Consistent marginals for the XXZ chain

Each site n ∈ ℤ has a spin ½, with Pauli matrices Xₙ, Yₙ, Zₙ, and

H = Σₙ [XₙXₙ₊₁ + YₙYₙ₊₁ + 1.5 ZₙZₙ₊₁].

Bound the ground-state energy per site, e, by requiring a cluster's density matrix to look translation invariant.

Gaps and percentages come from the printed, rounded numbers, unless stated otherwise.

On sites 1…4, sharing each term equally among its copies gives

K = (1/3) (X₁X₂ + X₂X₃ + X₃X₄ + Y₁Y₂ + Y₂Y₃ + Y₃Y₄) + (1/2) (Z₁Z₂ + Z₂Z₃ + Z₃Z₄),

whose translates add up to H. The sectors of K begin at −2.525 for even parity of the number of steps down from all spins up and −1.401 for odd. The lowest is a root of 72λ³ + 108λ² − 178λ + 21. So e ≥ −2.525 (bounds are verified and rounded outwards). Averaged over translations, the true state has the same reduced density matrix (marginal) on sites 1, 2, 3 and on 2, 3, 4, and minimizing ⟨K⟩ under that condition raises the bound to −2.351. To see what matters, each row below requires one more operator to have the same mean on all its copies in the cluster. Each was picked for its gain and simplicity, from up to 13 tried at that step.

operator | copies' means in the previous optimal density matrix | e ≥ | part of the full gain so far
XₙXₙ₊₁ | −0.89, −0.30, −0.89 | −2.351 | 100%

The multipliers of these conditions add terms that cancel between translates. Rounded, they give the certificate

K′ = 0.1 X₁X₂ + 0.8 X₂X₃ + 0.1 X₃X₄ + 0.3 Y₁Y₂ + 0.4 Y₂Y₃ + 0.3 Y₃Y₄ + 0.5 Z₁Z₂ + 0.5 Z₂Z₃ + 0.5 Z₃Z₄.

The sectors of K′ begin at −2.351 for even parity and −1.832 for odd. The lowest is a root of 400λ⁴ − 1960λ² + 896λ + 721. So e ≥ −2.351.

On sites 1…5, equal shares give −2.2680, and equal marginals on 1…4 and on 2…5 give −2.2006.

operator | copies' means in the previous optimal density matrix | e ≥ | part of the full gain so far | lost if only this row is dropped (from unrounded values)
ZₙZₙ₊₁ | −0.83, −0.60, −0.60, −0.83 | −2.2111 | 84% | 14%
XₙXₙ₊₁ | −0.611, −0.546, −0.546, −0.611 | −2.2029 | 97% | 3%
YₙYₙ₊₁ | −0.593, −0.563, −0.563, −0.593 | −2.2006 | 100% | 3%

Rounded, the multipliers of these conditions give

K″ = 0.2 X₁X₂ + 0.3 X₂X₃ + 0.3 X₃X₄ + 0.2 X₄X₅ + 0.2 Y₁Y₂ + 0.3 Y₂Y₃ + 0.3 Y₃Y₄ + 0.2 Y₄Y₅ + 0.2 Z₁Z₂ + 0.55 Z₂Z₃ + 0.55 Z₃Z₄ + 0.2 Z₄Z₅.

The sectors of K″ begin at −2.20184 for even parity and −2.20184 for odd. So e ≥ −2.2019. The last row's −2.2006 uses the multipliers before rounding, in a separate certificate.

Matrix-product states of bond dimension χ give e ≤ −2.055 (χ = 2), −2.089 (χ = 4) and −2.093 (χ = 8 to 32). The best product state found has −1.500, so the correlation energy is about 0.593. The table's three lower bounds impose no condition, equal means for the terms of H, and equal marginals. The gap from the third to −2.093 is given relative to the correlation energy.

cluster | states | no condition | terms of H | marginals | gap | time
1, 2 | 4 | −3.5 | −3.5 | −3.5 | 237% | 0.02 s
1, 2, 3 | 8 | −2.351 | −2.351 | −2.351 | 44% | 0.02 s
1…4 | 16 | −2.525 | −2.351 | −2.351 | 44% | 0.03 s
1…5 | 32 | −2.2680 | −2.2006 | −2.2006 | 18% | 0.04 s
1…6 | 64 | −2.342 | −2.2006 | −2.2006 | 18% | 0.07 s
1…7 | 128 | −2.226 | −2.152 | −2.152 | 9.9% | 0.5 s

Hence −2.152 ≤ e ≤ −2.093. The lower bound comes from the marginals on sites 1…7, by a separate certificate that is not printed. On sites 1…7, operators outside H add nothing to the digits of −2.152.

uncertified mean | optimum on 4 spins | on 7 | trial state
XₙXₙ₊₁ | −0.625 | −0.554 | −0.523
YₙYₙ₊₁ | −0.625 | −0.554 | −0.523
ZₙZₙ₊₁ | −0.734 | −0.696 | −0.698

The optimum has entropy under 0.01 bits on sites 1…4 but 1.00 on 1, 2, 3, a drop that no translation-invariant state can have. On 1…7 the drop is 0.33 bits.

With coefficient g on O = ZₙZₙ₊₁, equal marginals within sites 1…6 and freshly optimized trial states with χ ≤ 16 give:

g | e ≥ | e ≤ | product state | gap | ⟨O⟩ at the optimum | in the trial state
0.375 | −1.514 | −1.438 | −1.000 | 17% | −0.514 | −0.477
0.75 | −1.719 | −1.630 | −1.000 | 14% | −0.580 | −0.545
1.5 | −2.2006 | −2.093 | −1.500 | 18% | −0.704 | −0.698
2.25 | −2.768 | −2.672 | −2.250 | 23% | −0.803 | −0.832
3 | −3.397 | −3.324 | −3.000 | 23% | −0.870 | −0.898